Lower bounds from smaller clusters, for charges (−2, −1, +3, +2, −2) of masses (5, 1.5, 1, 1, 1)

Five point charges move in continuous three-dimensional space, with H = Σ pᵢ²/2mᵢ + Σᵢ<ⱼ qᵢqⱼ/rᵢⱼ and ħ = 1. Particles 1 to 5 have charges −2, −1, +3, +2, −2 and masses 5, 1.5, 1, 1, 1. E is the bottom of the spectrum, at zero total momentum. Labels such as 13 name groups of particles. Bound E by splitting H.

Bounds are rounded outwards (lower ones down, upper ones up), with each ν in the sums over pairs rounded down. Gaps, and percentages of them, come from the printed numbers.

If H is split into pieces, E is at least the sum of their ground energies. An attraction −g/r with kinetic energy νk²/2, where the momentum k is conjugate to the separation, has the ground energy −g²/(2ν). An isolated pair has ν = 1/mᵢ + 1/mⱼ:
attracting pairs | g | ν | energy alone
13 | 6 | 1.2 | −15
14 | 4 | 1.2 | −20/3
23 | 3 | 5/3 | −2.7
24 | 2 | 5/3 | −1.2
35 | 6 | 2 | −9
45 | 4 | 2 | −4

Drop the repulsions (12, 15, 25, 34) and divide each particle's kinetic energy equally among its attractions. Rounded down, the pairs get ν₁₃ = ν₁₄ = 13/30; ν₂₃ = ν₂₄ = 2/3; ν₃₅ = ν₄₅ = 5/6, so E ≥ −½[36/(13/30) + 16/(13/30) + 9/(2/3) + 4/(2/3) + 36/(5/6) + 16/(5/6)] = −100.950. Better, particle 1 gives 0.59 to 13 and 0.41 to 14; 2 gives 0.69 to 23 and 0.31 to 24; 3 gives 0.81 to 13 and 0.19 to 35; 4 gives 0.54 to 14, 0.1 to 24 and 0.36 to 45; 5 gives 0.74 to 35 and 0.26 to 45. Then ν₁₃ = 0.928; ν₁₄ = 0.622; ν₂₃ = 0.46; ν₂₄ = 0.3066; ν₃₅ = 0.93; ν₄₅ = 0.62, and E ≥ −½[36/0.928 + 16/0.622 + 9/0.46 + 4/0.3066 + 36/0.93 + 16/0.62] ≥ −80.823.

At zero total momentum p₁ can be eliminated, and any combination Σcₙpₙ with cⱼ − cᵢ = 1 (and c₁ = 0) is conjugate to the separation of i and j. A semidefinite program picks
k₁₃ = 0.325p₂ + p₃ + 0.208p₄ + 0.413p₅, ν₁₃ = 0.996
k₁₄ = 0.259p₂ + 0.133p₃ + p₄ + 0.291p₅, ν₁₄ = 0.829
k₂₃ = −0.754p₂ + 0.246p₃ − 0.072p₄ + 0.013p₅, ν₂₃ = 0.824
k₂₄ = −0.632p₂ − 0.037p₃ + 0.368p₄ + 0.024p₅, ν₂₄ = 0.588
k₃₅ = 0.028p₂ − 0.307p₃ + 0.129p₄ + 0.693p₅, ν₃₅ = 1.377
k₄₅ = −0.011p₂ + 0.086p₃ − 0.463p₄ + 0.537p₅, ν₄₅ = 1.026
To three decimals, Σνk² is 0.865p₂² + 1.199p₃² + 1.199p₄² + 1.198p₅² + 0.401p₂·p₃ + 0.4p₂·p₄ + 0.4p₂·p₅ + 0.399p₃·p₄ + 0.4p₃·p₅ + 0.398p₄·p₅, and twice the kinetic energy is 0.867p₂² + 1.2p₃² + 1.2p₄² + 1.2p₅² + 0.4p₂·p₃ + 0.4p₂·p₄ + 0.4p₂·p₅ + 0.4p₃·p₄ + 0.4p₃·p₅ + 0.4p₄·p₅. Unrounded, the latter minus the former is positive semidefinite. So E ≥ −½[36/0.996 + 16/0.829 + 9/0.824 + 4/0.588 + 36/1.377 + 16/1.026] ≥ −57.455.

A triple can also keep part of a repulsion. Each takes a positive part of the kinetic form, which fixes its three ν (rounded here, with their shares of the isolated values; the rest of each is spent in triples that lack that pair). Its energy is at least inf (hφ)/φ for its Hamiltonian h and any φ > 0 (Barta). Here log φ is a polynomial of 255 terms in compactified distances, and Bernstein expansions verify the infimum. With optimized shares:
134: potential −2.46/r₁₃ − 3.28/r₁₄ + 3.12/r₃₄, with ν₁₃ = 0.4358 (36%), ν₁₄ = 0.7578 (63%), ν₃₄ = 0.5158 (26%). Its pair 14 alone would have −7.098, and the triple is above −7.1726.
234: potential −0.39/r₂₃ − 0.38/r₂₄ + 0.36/r₃₄, with ν₂₃ = 0.2109 (13%), ν₂₄ = 0.2163 (13%), ν₃₄ = 0.0024 (0.12%). Its pair 23 alone would have −0.3606, and the triple is above −0.4312.
123: potential −1.02/r₁₃ − 1.98/r₂₃ + 1.64/r₁₂, with ν₁₃ = 0.2195 (18%), ν₂₃ = 0.7228 (43%), ν₁₂ = 0.1931 (22%). Its pair 23 alone would have −2.712, and the triple is above −2.7350.
135: potential −2.52/r₁₃ − 3.42/r₃₅ + 3.48/r₁₅, with ν₁₃ = 0.5189 (43%), ν₃₅ = 0.9273 (46%), ν₁₅ = 0.1073 (8.9%). Its pair 35 alone would have −6.307, and the triple is above −6.3489.
235: potential −0.63/r₂₃ − 0.54/r₃₅ + 0.66/r₂₅, with ν₂₃ = 0.2249 (13%), ν₃₅ = 0.1670 (8.4%), ν₂₅ = 0.0561 (3.4%). Its pair 23 alone would have −0.8824, and the triple is above −0.8901.
124: potential −0.28/r₁₄ − 0.42/r₂₄ + 0.36/r₁₂, with ν₁₄ = 0.09424 (7.9%), ν₂₄ = 0.19087 (11%), ν₁₂ = 0.02579 (3.0%). Its pair 24 alone would have −0.4621, and the triple is above −0.4928.
145: potential −0.44/r₁₄ − 0.56/r₄₅ + 0.52/r₁₅, with ν₁₄ = 0.1498 (12%), ν₄₅ = 0.2196 (11%), ν₁₅ = 0.0116 (0.97%). Its pair 45 alone would have −0.7140, and the triple is above −0.7657.
245: potential −1.2/r₂₄ − 1.04/r₄₅ + 1.34/r₂₅, with ν₂₄ = 0.5189 (31%), ν₄₅ = 0.3897 (19%), ν₂₅ = 0.0266 (1.6%). Its pair 24 alone would have −1.388, and the triple is above −1.3973.
345: potential −2.04/r₃₅ − 2.4/r₄₅ + 2.52/r₃₄, with ν₃₅ = 0.7129 (36%), ν₄₅ = 0.9148 (46%), ν₃₄ = 0.0336 (1.7%). Its pair 45 alone would have −3.148, and the triple is above −3.1828.
So E ≥ −7.1726 − 0.4312 − 2.7350 − 6.3489 − 0.8901 − 0.4928 − 0.7657 − 1.3973 − 3.1828 ≥ −23.417.

From above, 300 correlated Gaussians give E ≤ −19.811, in ball arithmetic. Relative to that energy:
pieces | E ≥ | gap | seconds
pairs, equal shares | −100.950 | 410% | –
pairs, tuned shares | −80.823 | 308% | –
pairs, mixed momenta | −57.455 | 190% | 0.06
triples | −23.417 | 18% | 160
Thus −23.417 ≤ E ≤ −19.811, from the row for triples. Triples close 90% of the gap that pairs leave.

The rest is uncertified. The triples' own trial energies add up to −23.233, so up to about 5.1% of their gap comes from bounding them, and the rest from the splitting. With the repulsions dropped, the best triples would give about −55.6. In the Gaussian state the repulsion is 2.04 (12), 5.60 (15), 1.62 (25) and 6.78 (34), or 43% of the pairs' gap of 37.644. Each triple's mean in that state exceeds its bound. The last column is the loss, relative to |E|, of the best splitting without that triple and its copies.
triple | mean | excess, over all copies | loss without it
134 | −6.5373 | 0.6353 | 22%
234 | −0.2081 | 0.2231 | under 0.5%
123 | −2.4461 | 0.2889 | 10%
135 | −5.8362 | 0.5127 | 33%
235 | −0.5142 | 0.3759 | 1.1%
124 | −0.2091 | 0.2837 | under 0.5%
145 | −0.4434 | 0.3223 | 0.99%
245 | −1.0254 | 0.3719 | 3.6%
345 | −2.5921 | 0.5907 | 15%

The relaxations' optimal ⟨1/r⟩, beside the Gaussian state's:
pairs | coupling | pairs' optimum | triples' optimum | Gaussians
12 | +2 | dropped | 0.99 | 1.02
13 | −6 | 6.02 | 3.7 | 4.75
14 | −4 | 4.83 | 2.5 | 1.32
15 | +4 | dropped | 1.2 | 1.40
23 | −3 | 3.64 | 1.7 | 1.05
24 | −2 | 3.40 | 1.5 | 0.943
25 | +2 | dropped | 0.69 | 0.811
34 | +6 | dropped | 0.99 | 1.13
35 | −6 | 4.36 | 2.2 | 1.60
45 | −4 | 3.90 | 1.8 | 1.82